Delsarte–Yudin bounds for 27 particles on a circle with the flat-topped repulsion exp(−(r/1.2)⁸)

N = 27 classical particles lie on the unit circle in ℝ², and r is the chord between two. The energy E sums exp(−(r/1.2)⁸) over all 351 pairs, and E₀ is its minimum. Particles may coincide.

Bounds are rounded outwards (lower ones down, upper ones up). Gaps and the slack on the trial come from the printed bounds, and shares of the slack are rounded so that they add up.

Write exp(−(r/1.2)⁸) as f(t), with t = x·y = 1 − r²/2. For a pair at the angle θ put P_k(t) = cos kθ. By the addition theorem, each structure factor S_k = 1 + (2/27) Σ_pairs P_k(t) is a sum of squares. For h = Σ c_k P_k,
E = 364.5 c₀ − 13.5 h(1) + Σ_pairs (f − h) + 13.5 Σ_(k≥1) c_k S_k,
so E₀ ≥ 364.5 c₀ − 13.5 h(1) if h ≤ f and c₁, c₂, … ≥ 0. Numerically f = 0.384 + 0.583 P₁ + 0.194 P₂ − 0.0839 P₃ − 0.114 P₄ − 0.0140 P₅ + 0.0451 P₆ + … The negative P₃ term rules out h = f.

Linear programs find h, and interval arithmetic proves h ≤ f. The dual optimum (uncertified) gives a particle w partners at each contact point t, and its first negative S_k shows the least degree worth trying next.
degree | t (w) with w ≥ 0.01 | f(t) | lower bound | next S_k ≤ −0.002 (k ≤ 30) | seconds
1 | −0.038 (26) | 0.013 | 4.6 | S₂ = −25 | 0.03
2 | −1 (7), 0.036 (13.5), 1 (5.5) | <10⁻¹², 0.04, 1 | 81.560 | S₃ = −1.9 | 0.01
3 | −1 (6.8), 0 (13.5), 1 (5.8) | <10⁻¹², 0.024, 1 | 82.036 | – | 0.03

The best of 300 descents puts the particles on 4 sites, to within r = 0.02: 3 sites holding 7 and 1 site holding 6. Pairs of sites lie at t = −1 (×1), −1.000 (×1), −0.006 (×2), 0.006 (×2). Its S_k start 0.031, 0.037, 0.060, 27, 0.011, 0.036. Its verified energy gives 82.036 ≤ E₀ ≤ 82.390. Random positions average 134.95, so the correlation energy (the amount that the upper bound saves) is 52.56. Relative to the correlation energy, the gap is 148% at degree 1, 1.6% at 2 and 0.67% at 3.

A short certificate is exactly
h = 0.26209 + 0.4651 P₁ + 0.2379 P₂ + 0.0349 P₃,
with h ≤ f proved on 19 subintervals. It has h(1) = 0.99999 against f(1) = 1, so E₀ ≥ 82.031. Its slack on the trial is 0.359. From unrounded values, the S_k supply 94.9% of that, including S₁ (53.8%), S₂ (33.2%) and S₃ (7.9%). The table shares out the rest, assigning the trial's pairs to the nearest local minimum of f − h.
t | P₁, P₂, P₃ | f | h | pairs | share of slack
−1 | −1, 1, −1 | <10⁻¹² | −0.00001 | 91 | 0.5%
3×10⁻⁵ | 3×10⁻⁵, −1, −9×10⁻⁵ | 0.02422 | 0.02420 | 182 | 4.4%
1 | 1, 1, 1 | 1.00000 | 0.99999 | 78 | 0.2%

The same h gives E₀ ≥ 0.131045N² − 0.499995N for every N.
N | lower | trial's sites × occupancy | upper
25 | 69.403 | 1×7 + 3×6 | 69.763
26 | 75.586 | 2×7 + 2×6 | 76.061
27 | 82.031 | 3×7 + 1×6 | 82.390
28 | 88.73942 | 4×7 | 88.74469
29 | 95.708 | 1×8 + 3×7 | 96.070

Must particles come close? If all pairs have r ≥ r₀, h ≤ f is only needed there, and degree 30 gives E ≥ 82.169 for r₀ = 0.02 and E ≥ 82.865 for r₀ = 0.05. The last exceeds the upper bound, so every ground state has a pair with r < 0.05.